Quantum free energy of an octic well at T = 1/2

With ħ and Boltzmann's constant 1, H = p²/2 + V on the whole line, and V = (1/8)x⁸ + x⁴ − 2x². Bound F = −T ln Z, where Z = tr e^(−H/T).

Bounds are rounded outwards (lower ones down, upper ones up), and the gaps between them come from the printed numbers, unless stated otherwise.

Take a Gaussian state centred at 0 with variances 5/16 in x and 7/8 in p. By Wick, ⟨x⁸⟩ ≈ 1.00136, ⟨x⁴⟩ ≈ 0.29297 and ⟨x²⟩ ≈ 0.3125, so ⟨H⟩ ≈ 0.43750 + 0.12517 + 0.29297 − 0.62500 ≈ 0.2306. The variances' product is (n + ½)² = 35/128, and that Bose occupation n gives the entropy S = (n + 1)ln(n + 1) − n ln n ≈ 0.1097. Any state has ⟨H⟩ − TS ≥ F (Gibbs–Bogoliubov), so F ≤ 0.1758.

Oscillator states |n⟩ of frequency 7/4 have ⟨H⟩ ≈ 0.058309n⁴ + 0.11662n³ + 0.78134n² + 0.45517n + 0.19843, whose lowest values are 0.198, 1.610, 6.100, 16.468, 36.911. By Peierls's inequality their Boltzmann factors sum to at most Z, so all those with n ≤ 39 together give F ≤ 0.1696.

From below, V = (922/3375)x² − 19502/16875 + P with P = ((1/8)x⁴ + (7/30)x² + 199/150)(x² − 14/15)² ≥ 0. Dropping P lowers every level, and leaves a harmonic well with floor −1.1557 and ω² = 1844/3375. The floor plus T ln(2 sinh(ω/2T)), about −1.1557 + 0.2402, gives F ≥ −0.9155.

Golden–Thompson, tr e^(A+B) ≤ tr e^A e^B, puts F above its classical value: Z ≤ √(T/2π) ∫e^(−V/T). The first factor is 0.2821, and interval arithmetic puts the integral at most 7.8717, so F ≥ −0.3989. Keeping ω²x²/2 with the kinetic energy, for ω = 1, Mehler's kernel gives Z ≤ √(ω/(2π sinh(ω/T))) ∫exp((κx² − V)/T) with κ = ω²/2 − Tω tanh(ω/2T) ≈ 0.1192. The first factor is 0.209481, and with κ unrounded the integral is at most 9.2879, so F ≥ −0.3328.

Jensen's inequality for paths about their centroid (Feynman–Hibbs) smears V with variance 1/(12T) = 1/6 into (1/8)x⁸ + (7/12)x⁶ + (83/48)x⁴ − (109/144)x² − 829/3456. The same formula then bounds Z from below, with an integral of at least 2.741, so F ≤ 0.1286. Binding paths to their centroid with frequency ω = 7/3 (Feynman–Kleinert) cuts the variance to v = (T/ω²)(u coth u − 1) ≈ 0.126517, where u = ω/2T, and adds T ln(sinh u/u) − ω²v/2 ≈ 0.04731. The potential is then about 0.1250x⁸ + 0.4428x⁶ + 1.420x⁴ − 1.135x² − 0.1543. Unrounded, it gives an integral of at least 3.0592, so F ≤ 0.0737.

Another split, picked for its gap in a larger basis, is V = (197/54)x² − 1225/216 + P with P = ((1/8)x⁴ + (5/12)x² + 49/24)(x² − 5/3)². Now keep P, and let Π project on the harmonic well's lowest states. The levels of ΠHΠ bound F from above. Replacing P by the smaller PΠ(ΠPΠ)⁻¹ΠP (Bazley–Fox) bounds it from below, and changes only finitely many harmonic levels, so the rest sum exactly. Gaps are relative to the estimated mean energy above V's minimum, Δ ≈ 1.07.
states | F ≥ | F ≤ | gap/Δ | time
2 | −0.359 | 0.376 | 69% | <0.01 s
4 | −0.052 | 0.026 | 7.3% | <0.01 s
6 | −0.016 | 0.015 | 2.9% | <0.01 s
8 | −0.0132 | −0.0035 | 0.91% | <0.01 s
12 | −0.0091 | −0.0078 | 0.12% | <0.01 s
16 | −0.00881 | −0.00867 | 0.013% | <0.01 s
24 | −0.0087514 | −0.0087461 | 0.00050% | <0.01 s
With 12 states the first levels lie in [0.043, 0.045], [1.144, 1.147], [3.48, 3.51], [6.36, 6.40], [9.67, 9.88]. With the first split, 12 states would leave an unrounded gap of 24% of Δ.

These are the bounds on F over a range of temperatures, with each simple method's parameters chosen anew.
T | harmonic: F ≥ | classical: F ≥ | Mehler: F ≥ | 24 states | Gaussian: F ≤ | Peierls: F ≤ | Hibbs: F ≤ | Kleinert: F ≤
2 | −2.565 | −1.352 | −1.289 | [−1.139, −1.138] | −0.663 | −0.841 | −1.120 | −1.124
1 | −1.334 | −0.558 | −0.491 | [−0.268, −0.267] | 0.017 | −0.044 | −0.213 | −0.231
1/2 | −0.916 | −0.399 | −0.333 | [−0.009, −0.008] | 0.176 | 0.170 | 0.129 | 0.074
1/4 | −0.793 | −0.469 | −0.404 | [0.041, 0.042] | 0.193 | 0.193 | 0.375 | 0.171
1/8 | −0.771 | −0.598 | −0.528 | [0.044, 0.045] | 0.193 | 0.193 | 3.076 | 0.190